A moment bootstrap for the spinless model with two repulsions on the square lattice with diagonal bonds at n = 1/2

Spinless fermions move on an infinite two-dimensional lattice. The bond vectors, in the lattice basis, are of three types:
  α (sides): (1,0), (0,1), with t = 1, V = 1
  β (diagonals): (1,1), (1,−1), with t = 0.25, V = 0.25
  γ (farther pairs): (2,0), (0,2), with t = 0, V = 0.75
Each site has twelve bonds.

  H = Σ_bonds [−t T_ij + V q_i q_j],

with T_ij = c†_i c_j + h.c. and q_i = n_i − ½. There are n = 1/2 fermions per site, and e is the ground-state energy per site. Which families of operators raise the lower bound on e most?

Bounds on e are rounded outwards (lower ones down, upper ones up), and a tiny safety margin can shift even round values. Gaps and percentages come from the rounded bounds.

For any operators O_a, the matrix ⟨O_a† O_b⟩ is positive semidefinite. The expectation values (moments) of a ground state averaged over the symmetries of H obey this. So the least energy of all symmetric moments that do, and that have the given density, is a lower bound, which a sum of squares certifies. Sites are named by position, so 10 is the site at (1,0). The equation of motion
  [c(22), H] = −0.25 [c(11) + c(13) + c(31) + c(33)] − [c(12) + c(21) + c(23) + c(32)] + 0.75 [q(02) + q(20) + q(24) + q(42)] c(22) + 0.25 [q(11) + q(13) + q(31) + q(33)] c(22) + [q(12) + q(21) + q(23) + q(32)] c(22)
suggests which O to try.

Positive density matrices on single bonds, kept throughout, give e ≥ −3.5001. At that optimum the amplitudes g = ⟨c†_i c_j⟩ around a site have Σg² = 8 × 0.500² + 4 × 0.000² ≈ 2.000, above Pauli's limit ⟨n⟩(1 − ⟨n⟩) = 0.500 × 0.500 ≈ 0.250. Operators are taken from windows: those of radius 0 and 1, counted in bonds, around the sites 00 01 02 10 11 12 20 21 hold 8 and 34 sites. Taking as O every c_i and c†_i in the largest window gives −1.8530.

Upper bounds come from trial states. Uncorrelated sites, filled at random, have energy 0. A Hartree–Fock state with about equal densities on all sites gives e ≤ −0.9098. Separate strips holding 13/18 of the bonds, in matrix-product states of bond dimension 20, give e ≤ −0.8355. A gap is the distance from a lower bound to −0.9098, relative to the energy 0.9098 gained over the uncorrelated sites.

Each round now tries every remaining family and keeps the best. One-site operators fill the window of radius 1, and the others that of radius 0, which has 21 bonds. Here a pair i, j is a bond; a triple i, j, k is any three connected sites; l is two bonds from i. Adjoints are included. The 6-site ρ is the density matrix of the sites 00 01 02 10 11 12. Each entry is the rise of the rounded lower bound, in percent of the distance 0.9432 from −1.8530 to the upper bound, and 0 stands for anything under 0.05.
family | new moments at first | round 1 | round 2
{n_i, c†_i c_j} | 102 | 80.0 | 1.1
c_i c_j | 29 | 64.4 | 0
q_i c_j | 151 | 84.1 | kept
q_i q_j | 20 | 66.3 | 0
c†_i c_j c_k | 765 | 0 | 3.3
q_i q_j c_k | 832 | 81.0 | 2.2
c_i c_j c_k | 320 | 66.3 | 0.1
c†_i c_l | 15 | 0 | 0
c_i c_l | 10 | 0 | 0
q_i c_l | 78 | 30.1 | 1.5
6-site ρ | 133 | 73.2 | 0.5
Once q_i c_j is in, the gain from c†_i c_j c_k grows from 0% to 3.3%. Most of what {n_i, c†_i c_j} offered in round 1 is also supplied by q_i c_j. Most of what q_i q_j c_k offered in round 1 is also supplied by q_i c_j.

In the ladder each row adds to those above it. The last columns are some uncertified means at one optimum. Sums and limits use their unrounded values.
added | moments | largest matrix | seconds for this solve alone | lower bound | gap | T_ij on α | q_i q_j on α | T_ij on β | q_i q_j on β | q_i q_j on γ | Σg² | Pauli's limit
bonds only | 7 | 2 | <0.1 | −3.5001 | 285% | 1.000 | −0.250 | 1.000 | −0.250 | −0.250 | 2.000 | 0.250
c_i | 25 | 34 | <0.1 | −1.8530 | 104% | 0.412 | −0.250 | 0.057 | −0.250 | −0.250 | 0.188 | 0.250
q_i c_j | 176 | 76 | 0.2 | −1.0602 | 17% | 0.385 | −0.070 | 0.046 | 0.003 | −0.086 | 0.158 | 0.250
c†_i c_j c_k | 893 | 217 | 6 | −1.0289 | 13% | 0.386 | −0.061 | 0.054 | 0.001 | −0.073 | 0.162 | 0.250

From the bound −1.0289 after round 2, leaving out q_i c_j costs 0.8241; c_i costs 0.1034; c†_i c_j c_k costs 0.0313.

The gap 0.1191 of the best bound splits among the terms of H by the difference of their uncertified means:
term | coefficient per site | mean in the bound | in the best trial state | part of the gap
T_ij on α bonds | −2 | 0.3856 | 0.3983 | −0.025
q_i q_j on α bonds | 2 | −0.0607 | −0.0397 | 0.042
T_ij on β bonds | −0.5 | 0.0539 | 0.0573 | −0.002
q_i q_j on β bonds | 0.5 | 0.0013 | −0.0008 | −0.001
q_i q_j on γ bonds | 1.5 | −0.0733 | −0.0032 | 0.105

Result: −1.0289 ≤ e ≤ −0.9098, a gap of 13%.